What does it cost to align the spins of Mo²³⁺?

Mo²³⁺ (potassium-like molybdenum) has 19 electrons and a fixed nucleus, with H = Σᵢ(−½∇ᵢ² − 42/rᵢ) + W (continuum, nonrelativistic, atomic units), where W sums 1/rᵢⱼ over 171 pairs. Bound the lowest energy E(S) at total spin S = 1/2, 3/2, 7/2, 9/2, 11/2, 15/2, 17/2 and 19/2, and compare it with the ground state's, E₀.

Bounds, including those on the percentage cost of full polarization, are rounded outwards (lower ones down, upper ones up). Gaps and percentages come from the printed numbers.

The Hartree–Fock determinant [Ar] 3d ²D gives E₀ ≤ −3652.9. A multiplet of spin S or more has a component with 19/2 + S electrons up and 19/2 − S down, which fill levels separately. Without W, shell n holds n² of each at −882/n²:

S | up, by shell | down, by shell | Σ 1/(2n²) | E(S) ≥
1/2 | 1 + 4 + 5 | 1 + 4 + 4 | 5/2 | −4410.0
3/2 | 1 + 4 + 6 | 1 + 4 + 3 | 5/2 | −4410.0
7/2 | 1 + 4 + 8 | 1 + 4 + 1 | 5/2 | −4410.0
9/2 | 1 + 4 + 9 | 1 + 4 | 5/2 | −4410.0
11/2 | 1 + 4 + 9 + 1 | 1 + 3 | 77/32 | −4244.7
15/2 | 1 + 4 + 9 + 3 | 1 + 1 | 71/32 | −3913.9
17/2 | 1 + 4 + 9 + 4 | 1 | 17/8 | −3748.5
19/2 | 1 + 4 + 9 + 5 | 0 | 53/32 | −2921.7

This already excludes S = 19/2 for the ground state. Smearing the 19 electrons to Gaussians of width s lowers their repulsion, and their difference from a screening charge (charges q shaped like exp(−r²/a²)) has a positive Coulomb energy. Dropping that square gives Onsager's inequality W ≥ Σᵢu(rᵢ) − D, with u(r) = maxₛ[Σq erf(r/√(a² + s²))/r − 1/(√(2π)s)] and D = ΣΣqq′/√(π(a² + a′²)). That leaves independent electrons, whose lowest levels we add up. In −½∇² − 42/r + u with no condition on the spin, (q, a) = (1.9, 0.037), (6.8, 0.11), (10.3, 0.34) gives D ≤ 742.46 and, per electron, the lower bounds 1s² −758.97, 2s² −138.26, 2p⁶ −131.33, 3s² −47.84, 3p⁶ −45.23, 3d −40.81, so E₀ ≥ −2990.31 − 742.46 ≥ −3732.8.

Refitting the screening for each S, and taking a determinant of that spin, brackets each excitation energy:

S | determinant | E(S) ≤ | E(S) ≥ | E(S) − E₀
1/2 | [Ar] 3d | −3652.9 | −3732.8 | 0 to 79.9
3/2 | [Ne] 3s² 3p⁵ 3d² | −3648.8 | −3728.4 | 0 to 84.0
7/2 | [Ne] 3s² 3p³ 3d⁴ | −3641.1 | −3719.3 | 0 to 91.7
9/2 | [Ne] 3s 3p³ 3d⁵ | −3635.3 | −3712.1 | 0 to 97.5
11/2 | 1s² 2s² 2p⁵ 3s 3p³ 3d⁵ 4s | −3531.5 | −3602.9 | 50.0 to 201.3
15/2 | 1s² 2s² 2p³ 3s 3p³ 3d⁵ 4s 4p² | −3312.5 | −3372.0 | 280.9 to 420.3
17/2 | 1s² 2s 2p³ 3s 3p³ 3d⁵ 4s 4p³ | −3193.3 | −3246.3 | 406.6 to 539.5
19/2 | 1s 2s 2p³ 3s 3p³ 3d⁵ 4s 4p³ 4d | −2439.3 | −2477.3 | 1175.6 to 1293.5

Here are the certificates for four of these rows. For S = 9/2, (q, a) = (2, 0.038), (7.2, 0.12), (9.7, 0.33) and D ≤ 747.50 (the unrounded sum of self-energies near 42.0, 172, 114 and cross terms near 129, 65.9, 224). For S = 11/2, (q, a) = (1.6, 0.035), (4.4, 0.097), (7, 0.22), (5.9, 0.44) and D ≤ 691.42 (the unrounded sum of self-energies near 29.2, 79.6, 88.9, 31.6 and cross terms near 77.0, 56.7, 24.1, 145, 65.0, 94.7). For S = 17/2, (q, a) = (1.7, 0.038), (3.2, 0.1), (8.6, 0.27), (5.5, 0.64) and D ≤ 549.02 (the unrounded sum of self-energies near 30.3, 40.9, 109, 18.9 and cross terms near 57.4, 60.5, 16.5, 108, 30.7, 76.8). For S = 19/2, (q, a) = (1.1, 0.048), (3, 0.11), (8.1, 0.26), (6.8, 0.62) and D ≤ 481.88 (the unrounded sum of self-energies near 10.1, 32.6, 101, 29.8 and cross terms near 31.0, 38.0, 13.6, 97.1, 36.6, 92.4). Lower bounds on the filled levels:

subshell | S = 9/2 | S = 11/2 | S = 17/2 | S = 19/2
1s | 1↑ 1↓ −759.69 | 1↑ 1↓ −765.93 | 1↑ 1↓ −783.72 | 1↑ −799.61
2s | 1↑ 1↓ −137.65 | 1↑ 1↓ −141.25 | 1↑ −151.56 | 1↑ −156.68
2p | 3↑ 3↓ −130.85 | 3↑ 2↓ −134.93 | 3↑ −146.56 | 3↑ −152.86
3s | 1↑ −47.64 | 1↑ −48.96 | 1↑ −52.85 | 1↑ −54.45
3p | 3↑ −45.02 | 3↑ −46.44 | 3↑ −50.69 | 3↑ −52.52
3d | 5↑ −40.41 | 5↑ −42.01 | 5↑ −46.92 | 5↑ −48.76
4s | empty | 1↑ −24.14 | 1↑ −25.47 | 1↑ −25.99
4p | empty | empty | 3↑ −24.51 | 3↑ −25.09
4d | empty | empty | empty | 1↑ −23.43

So E(9/2) ≥ −2964.53 − 747.50 ≥ −3712.1, E(11/2) ≥ −2911.48 − 691.42 ≥ −3602.9, E(17/2) ≥ −2697.20 − 549.02 ≥ −3246.3 and E(19/2) ≥ −1995.37 − 481.88 ≥ −2477.3. As −3602.9 > −3652.9, every ground state of Mo²³⁺ has S ≤ 9/2. S = 9/2 is not excluded: its determinant is 17.6 above the best one, but its gap is 76.8. Between neighbouring rows the bounds prove E(9/2) < E(11/2), E(11/2) < E(15/2), E(15/2) < E(17/2) and E(17/2) < E(19/2).

Each gap, split by evaluating the steps in the determinant, against its exchange energy X (uncertified):

S | gap | smearing loss | dropped square | the rest | X | gap/X
1/2 | 79.9 | 36.0 | 43.0 | 0.9 | 89.2 | 0.90
3/2 | 79.6 | 35.9 | 42.8 | 0.9 | 89.5 | 0.89
7/2 | 78.2 | 35.0 | 42.4 | 0.8 | 91.2 | 0.86
9/2 | 76.8 | 34.2 | 41.9 | 0.7 | 92.9 | 0.83
11/2 | 71.4 | 31.8 | 39.0 | 0.6 | 88.6 | 0.81
15/2 | 59.5 | 26.3 | 32.6 | 0.6 | 82.6 | 0.72
17/2 | 53.0 | 23.3 | 29.2 | 0.5 | 81.4 | 0.65
19/2 | 38.0 | 14.2 | 23.4 | 0.4 | 71.7 | 0.53

From S = 1/2 to 19/2 the antiparallel pairs, which no Fermi hole keeps apart, go from 90 to 0, and the smearing loss from 40% to 20% of X. Full polarization costs between 32.1% and 34.7% of the total binding energy.